Certifying the spin gap of a C₁₂H₁₂ hydrocarbon with one square in the Hubbard model

The molecule is C₁₂H₁₂, with the SMILES C=CC1=CC(=C(C=C)C=C)C1=C. Its 12 carbons, numbered in that order, have one π orbital each, and the 12 bonds are 1–2–…–8, 9–10, 11–12, 3–11, 5–11 and 6–9. The Hamiltonian is H = −Σ tᵢⱼhᵢⱼ + U Σ nᵢ↑nᵢ↓, where hᵢⱼ = Σσ (c†ᵢσ cⱼσ + h.c.) hops along a bond. The hopping tᵢⱼ is 0.9 on 2–3, 3–11, 4–5, 5–11, 6–7 and 6–9, and 1.1 on the other bonds, with U = 4.

For 12 π electrons in this finite lattice model, E(S) is the lowest energy with total spin S. Which spin lies lowest, and by how much?

Bounds are rounded outwards (lower ones down, upper ones up). Gaps and percentages come from the rounded numbers.

The Hückel levels are ±2.359, ±1.764, ±1.221, ±1.100, ±0.750 and ±0.423, so 12 free electrons close a shell below a gap of 0.846. Atom by atom, the frontier orbitals are (0.40, 0.15, −0.41, −0.30, 0.36, 0.37, −0.14, −0.35, −0.14, −0.35, 0.02, 0.05) at −0.423 and (0.40, −0.15, −0.41, 0.30, 0.36, −0.37, −0.14, 0.35, −0.14, 0.35, −0.02, 0.05) at 0.423. Atoms 1, 3, 5, 7, 9 and 12 form one sublattice, against six in the other, so Lieb's theorem gives S = 0, but not the size of the gap. The table has the first four of the seven possible spins.

S | multiplets | free electrons | E(S) ≤ (Lanczos vector)
0 | 226,512 | −15.23 | −7.142
1 | 382,239 | −14.39 | −6.654
2 | 196,625 | −12.89 | −5.890
3 | 44,044 | −10.69 | −4.873

The trial states suggest Δ = E(1) − E(0) ≈ 0.488, but a positive lower bound on Δ needs a lower bound on E(1) above −7.142. We minimize ⟨H⟩ over moments for which ⟨A†B⟩ is a positive semidefinite matrix, and verify the dual solution in interval arithmetic. The sector enters as ⟨A†Z⟩ = 0 for Z = Σnᵢ − 12 and the total Sᶻ − S and S⁺, which annihilate a multiplet's top state. Moments are averaged over particle–hole conjugation and the symmetry (7↔9, 8↔10). Rung 0 draws A and B from 1, cᵢσ, nᵢ, nᵢ↑nᵢ↓, cᵢ↑cᵢ↓ and the spins Sᵢ, and each later rung adds a family, all together with adjoints, spin-rotated images and i ↔ j.

rung | added | moments | seconds | E(0) ≥ | E(1) ≥ | Δ ≥ | Δ ≤
0 | – | 228 and 402 | 0.2 | −15.234 | −14.389 | −7.247 | 8.580
1 | nᵢ↓cᵢ↑ on the 12 atoms | 296 and 544 | 0.3 | −7.982 | −7.606 | −0.464 | 1.328
2 | Sᶻᵢcⱼ↑ + S⁻ᵢcⱼ↓ on the 12 bonds | 545 and 1084 | 1.4 | −7.458 | −7.048 | 0.094 | 0.804
3 | Sᶻᵢcₖ↑ + S⁻ᵢcₖ↓ on the 14 pairs i, k two bonds apart | 1045 and 2134 | 8.6 | −7.300 | −6.924 | 0.218 | 0.646
4 | nᵢcⱼ↑ on the 12 bonds | 1564 and 3248 | 23 | −7.288 | −6.895 | 0.247 | 0.634
5 | c†ᵢσ cⱼσ′ and cᵢσ cⱼσ′ on the 12 bonds | 1833 and 3835 | 35 | −7.283 | −6.888 | 0.254 | 0.629

Rung 2 is the first to prove Δ > 0, and the last bracket is 77% as wide as the expected gap. For the other spins, rung 1 without the condition on S⁺ gives E(S) ≥ −6.822 for all S ≥ 2. So the ground state is a singlet, and these bounds put every other spin at least 0.254 higher. The differences of each rung's two lower bounds, 0.376, 0.410, 0.376, 0.393 and 0.395 from rung 1 on, are only estimates. At rung 3, a rotation-invariant mixture with only ⟨S²⟩ ≥ 2 has 1045 moments and gives E(1) ≥ −7.291, a loss of 0.367. Keeping Sᶻ = 1 but dropping the condition on S⁺ gives −6.924, with no loss at these digits.

Some uncertified moments at rung 5, beside the symmetry-averaged trial states', are:

moment | S = 0, optimum | S = 0, trial | S = 1, optimum | S = 1, trial
⟨Sᶻ₁⟩ | 0.000 | 0.000 | 0.156 | 0.164
⟨Sᶻ₂⟩ | 0.000 | 0.000 | −0.021 | −0.050
⟨Sᶻ₃⟩ | 0.000 | 0.000 | 0.147 | 0.200
⟨Sᶻ₄⟩ | 0.000 | 0.000 | 0.136 | 0.076
⟨Sᶻ₅⟩ | 0.000 | 0.000 | 0.103 | 0.120
⟨Sᶻ₆⟩ | 0.000 | 0.000 | 0.132 | 0.186
⟨Sᶻ₇⟩ | 0.000 | 0.000 | −0.024 | −0.046
⟨Sᶻ₈⟩ | 0.000 | 0.000 | 0.132 | 0.157
⟨h₁₂⟩ | 1.370 | 1.418 | 1.228 | 1.273
⟨h₂₃⟩ | 0.651 | 0.558 | 0.785 | 0.729
⟨h₃₄⟩ | 1.204 | 1.274 | 0.890 | 0.834
⟨h₃,₁₁⟩ | 0.526 | 0.496 | 0.597 | 0.545
⟨h₄₅⟩ | 0.657 | 0.558 | 0.776 | 0.855
⟨h₅₆⟩ | 1.219 | 1.279 | 0.918 | 0.774
⟨h₅,₁₁⟩ | 0.517 | 0.470 | 0.606 | 0.549
⟨h₆₇⟩ | 0.629 | 0.554 | 0.742 | 0.719
electrons per orbital at −0.750 | 1.681 | 1.681 | 1.543 | 1.573
electrons per orbital at −0.423 | 1.575 | 1.614 | 1.253 | 1.183
electrons per orbital at 0.423 | 0.425 | 0.386 | 0.747 | 0.817
electrons per orbital at 0.750 | 0.319 | 0.319 | 0.457 | 0.428

For other values of U the first rungs give these lower bounds on Δ.

U | E(0) ≤ | E(1) ≤ | difference | rung 1 | rung 2 | rung 3
1 | −12.493 | −11.754 | 0.739 | 0.502 | 0.642 | 0.668
2 | −10.262 | −9.607 | 0.655 | 0.077 | 0.419 | 0.475
8 | −4.149 | −3.870 | 0.279 | −0.648 | −0.103 | 0.080
16 | −2.178 | −2.036 | 0.142 | −0.450 | −0.100 | 0.045